Bounds on the magnetization curve of the spin-1/2 Heisenberg antiferromagnet on the kagome lattice

Spins 1/2 sit on the infinite kagome lattice (3.6.3.6). Its 2D cell has three sites (A1 to A3), and A2(0,1) is A2 shifted by (0,1) cells. Each cell's six bonds are equivalent, with J = 1: A1–A2, A1–A2(0,1), A1–A3, A1–A3(−1,1), A2–A3, A2–A3(−1,0).
H = Σ J Sᵢ·Sⱼ − h Σ Sᶻᵢ counts each bond once, with ħ = 1. Bound the ground-state energy per site e at every h ≥ 0, and the field h* at which all spins become polarized.

Decimal bounds and ranges are rounded outwards (lower ends down, upper ends up). Gaps come from the rounded bounds.

Let c be the mean of ⟨S·S⟩ over the bonds, and m that of ⟨Sᶻ⟩. Then e = 2c − hm. A piece with total spin T has Tᶻ ≤ T, so any rising line under its levels, plotted against T, is an operator inequality in Tᶻ. Averaged over the piece's symmetry copies, it holds for these means in any state. S₁, S₂, … are a piece's spins as listed, and a sum of spins shares its letter with its quantum number.

The bond A1–A2 has levels −3/4, 1/4 at T = 0, 1, so c ≥ max[−3/4, 2m − 3/4].
(a) On the triangle {A1, A2, A3}, T = S₁+S₂+S₃ gives S₁·S₂ + S₁·S₃ + S₂·S₃ = (1/2)T(T+1) − 9/8. Its lowest level for each T is −3/4, 3/4 at T = 1/2, 3/2, and Tᶻ averages to 3m. So
  3c ≥ max[−3/4, (9/2)m − 3/2].

Minimizing e under these, with c ≤ 1/4 and |m| ≤ 1/2, gives a broken line:
h | optimal c | optimal m | e ≥
0 to 3 | −1/4 | 1/6 | −1/2 − (1/6)h
above 3 | 1/4 | 1/2 | 1/2 − (1/2)h
As e is concave in h, and its slope is at least −1/2, only the corners need proof, each by a positive combination of the inequalities:
  h = 0: e = 2c ≥ −1/2
  h = 3: e = (2c − 3m) ≥ −1

Trial states give upper bounds. In the cone state the spins have azimuth 0° at A1, 120° at A2, 240° at A3 in every cell, and one polar angle θ. So e ≤ −(1/4) sin²θ + (1/2) cos²θ − (1/2)h cos θ, which is least at cos θ = (1/3)h, up to 1.
State 1 has A1 down and the rest up: c = −1/12 and m = 1/6, so e ≤ −1/6 − (1/6)h.
State 2 has all spins up: c = 1/4 and m = 1/2, so e ≤ 1/2 − (1/2)h.

The pieces are added one at a time below. Gaps are relative to 0.250, the size of the trial energy at h = 0. The last column is what the inequalities allow once e is at most the trial energy, before that is rounded.
h | e ≥ from bonds | with (a) | e ≤ | gap | m over its saturated value
0 | −1.500 | −0.500 | −0.250 (cone) | 100% | ≤ 0.50
0.5 | −1.500 | −0.584 | −0.270 (cone) | 126% | ≤ 0.59
1 | −1.500 | −0.667 | −0.333 (state 1) | 134% | ≤ 0.67
1.5 | −1.500 | −0.750 | −0.437 (cone) | 125% | ≤ 0.75
2 | −1.500 | −0.834 | −0.583 (cone) | 100% | 0.08 to 0.84
2.5 | −1.500 | −0.917 | −0.770 (cone) | 59% | 0.21 to 0.92

Above h = 3 the lower bound equals the polarized state's energy, so h* ≤ 3. The cone is lower than that state up to h = 3. So h* = 3 exactly.